Two-sided Dirac bounds for a quark with scalar confinement

In the continuum in three dimensions (ħ = c = 1, unit mass), the radial Dirac equations are G′ + κG/r = (1 + S + E − V)F and F′ − κF/r = (1 + S − E + V)G, with V = −0.3/r and S = 0.05r^(3/2). The less singular solution is taken at r = 0. Bound the lowest level above −1 for κ = −3, κ = 2 and κ = −4. Errors are relative to E.

Bounds are rounded outwards (lower ones down, upper ones up). Errors come from the printed numbers.

Eliminating F shows that Q = ∫[(G′ + κG/r)²/(1 + S + E − V) + (1 + S − E + V)G²] dr vanishes on an eigenfunction. Its denominator is positive for E > −1, as V ≤ S. Completing the square with any guess y(r) for −F/G gives Q ≥ ∫(1 + y²)(L − E)G² dr, where L = V + ((1 + S)(1 − y²) + y′ − 2κy/r)/(1 + y²). So E ≥ inf L. Since Q falls as E rises, any G with Q < 0 at a trial energy puts a level below it (Talman's minimax). Averages are taken in G². From a simple start, and with coefficients from convex optimization, each step adds the term that does best and can be rounded and proved in interval arithmetic, with near ties going to the shorter formula. A few of the others, picked by rank, are compared with it, using unrounded and uncertified optima. The tables give L at a few radii, the lower bound's error, and the time to round and prove it. Errors are measured from the middle of a validated node count's interval.

Take κ = −3.
1. With y = 0.3, L = V + (0.91(1 + S) + 1.8/r)/1.09 ≥ 1.494, tightest at r ≈ 3.4.
2. Adding r/√(100 + r²) removes 99% of the error. That gain would be 99% as large with e^(−0.1r) and 39% with r/(25 + r²). With y = 0.066 + 0.7012r/√(100 + r²), y′ + 6y/r = 0.396/r + 1.4024(350 + 3r²)/(100 + r²)^(3/2) and L ≥ 1.54828, tightest at r ≈ 2.8 and 5.3.
3. Adding r/√(4 + r²) removes 70% of the error. That gain would be 92% as large with 1/(10 + r) and 64% with r/(25 + r²). With y = 0.0502 + 0.687r/√(100 + r²) + 0.02302r/√(4 + r²), y′ + 6y/r = 0.3012/r + 1.374(350 + 3r²)/(100 + r²)^(3/2) + 0.04604(14 + 3r²)/(4 + r²)^(3/2) and L ≥ 1.54866, tightest at r ≈ 2.6 and 4.5.
4. Adding r/(1 + r) removes 31% of the error. That gain would be 91% as large with e^(−0.1r) and 14% with r e^(−0.1r). With y = 0.13 + 0.753r/√(100 + r²) + 0.175r/√(4 + r²) − 0.30022r/(1 + r), y′ + 6y/r = 0.78/r + 1.506(350 + 3r²)/(100 + r²)^(3/2) + 0.35(14 + 3r²)/(4 + r²)^(3/2) − 0.30022(7 + 6r)/(1 + r)² and L ≥ 1.54871, tightest at r ≈ 1.7, 3.1 and 4.6.
A node count gives 1.548822 < E < 1.548823.
step | L(2) | L(2.6) | L(3.6) | L(4.7) | L(6) | error | time
1 | 1.629 | 1.530 | 1.495 | 1.548 | 1.674 | 3.5% | 20 ms
2 | 1.55038 | 1.54839 | 1.54854 | 1.54842 | 1.54869 | 0.035% | 0.1 s
3 | 1.54890 | 1.54866 | 1.54873 | 1.54868 | 1.55022 | 0.010% | 0.2 s
4 | 1.54876 | 1.54874 | 1.54873 | 1.54872 | 1.54964 | 0.0073% | 0.4 s
G = r³ e^(−0.96r) has ⟨V + S⟩ ≈ 0.27034 and ⟨0.96²/(2.575 + S − V)⟩ ≈ 0.30437, whose sum is below 0.575, so E ≤ 1.575 (1.7%). G = r³ e^(−3.16√(r² + 144)) has ⟨V + S⟩ ≈ 0.2635729 and ⟨(3.16r/√(144 + r²))²/(2.54898 + S − V)⟩ ≈ 0.2854046, whose sum is below 0.54898, so E ≤ 1.54898 (0.010%). The Schrödinger equation gives about 1.685, rest mass included, which these bounds exclude even without the node count.

Take κ = 2.
1. With y = −0.3, L = V + (0.91(1 + S) + 1.2/r)/1.09 ≥ 1.31, tightest at r ≈ 2.8.
2. Adding r/(1 + r) removes 98% of the error. That gain would be 97% as large with 1/(0.5 + r). With y = −3.46 + 4.216r/(1 + r), y′ − 4y/r = 13.84/r − 4.216(3 + 4r)/(1 + r)² and L ≥ 1.5573, tightest at r ≈ 2.0 and 4.1.
3. Adding r e^(−r) removes 84% of the error. That gain would be 84% as large with e^(−0.5r). With y = −4.2 + 5.0948r/(1 + r) + 0.533r e^(−r), y′ − 4y/r = 16.8/r − 5.0948(3 + 4r)/(1 + r)² − 0.533(3 + r)e^(−r) and L ≥ 1.56234, tightest at r ≈ 3.3 and 5.3.
A node count gives 1.563315 < E < 1.563316.
step | L(1) | L(2.3) | L(3.4) | L(4.6) | L(6) | error | time
1 | 1.68 | 1.33 | 1.33 | 1.42 | 1.58 | 16% | 20 ms
2 | 1.678 | 1.5591 | 1.5598 | 1.5598 | 1.5887 | 0.38% | 0.2 s
3 | 1.5973 | 1.56335 | 1.56239 | 1.56256 | 1.56320 | 0.062% | 0.2 s
G = r³ e^(−0.97r) has ⟨V + S⟩ ≈ 0.26369 and ⟨(5/r − 0.97)²/(2.587 + S − V)⟩ ≈ 0.32249, whose sum is below 0.587, so E ≤ 1.587 (1.5%). G = r³ e^(−2.26√(r² + 64)) has ⟨V + S⟩ ≈ 0.2605557 and ⟨(5/r − 2.26r/√(64 + r²))²/(2.56364 + S − V)⟩ ≈ 0.3030785, whose sum is below 0.56364, so E ≤ 1.56364 (0.021%).

Take κ = −4.
1. With y = 0.3, L = V + (0.91(1 + S) + 2.4/r)/1.09 ≥ 1.644, tightest at r ≈ 3.9.
2. Adding r e^(−0.05r) removes 97% of the error. That gain would be 98% as large with r/(400 + r²). With y = 0.0376 + 0.0824r e^(−0.05r), y′ + 8y/r = 0.3008/r + 0.00412(180 − r)e^(−0.05r) and L ≥ 1.6942, tightest at r ≈ 4.3.
3. Adding r/√(400 + r²) removes 95% of the error. That gain would be 99% as large with e^(−0.2r). With y = 0.03756 + 0.072r e^(−0.05r) + 0.1729r/√(400 + r²), y′ + 8y/r = 0.30048/r + 0.0036(180 − r)e^(−0.05r) + 1.3832(450 + r²)/(400 + r²)^(3/2) and L ≥ 1.695493, tightest at r ≈ 3.5 and 5.6.
A node count gives 1.6955565 < E < 1.6955566.
step | L(2) | L(3.2) | L(4.2) | L(5.3) | L(7) | error | time
1 | 1.904 | 1.668 | 1.647 | 1.703 | 1.880 | 3.0% | 40 ms
2 | 1.7011 | 1.6956 | 1.6942 | 1.6955 | 1.7041 | 0.080% | 90 ms
3 | 1.696487 | 1.695511 | 1.695514 | 1.695501 | 1.695915 | 0.0037% | 0.2 s
G = r⁴ e^(−1.1r) has ⟨V + S⟩ ≈ 0.34818 and ⟨1.1²/(2.724 + S − V)⟩ ≈ 0.37500, whose sum is below 0.724, so E ≤ 1.724 (1.7%). G = r⁴ e^(−3.12√(r² + 144)) has ⟨V + S⟩ ≈ 0.36205874 and ⟨(3.12r/√(144 + r²))²/(2.69564 + S − V)⟩ ≈ 0.33357836, whose sum is below 0.69564, so E ≤ 1.69564 (0.0049%).

Without the node counts, the best bounds above put E(2) − E(−3) between 0.0133 and 0.0150, which fixes the sign of this spin–orbit splitting, and E(−4) − E(2) between 0.1318 and 0.1333.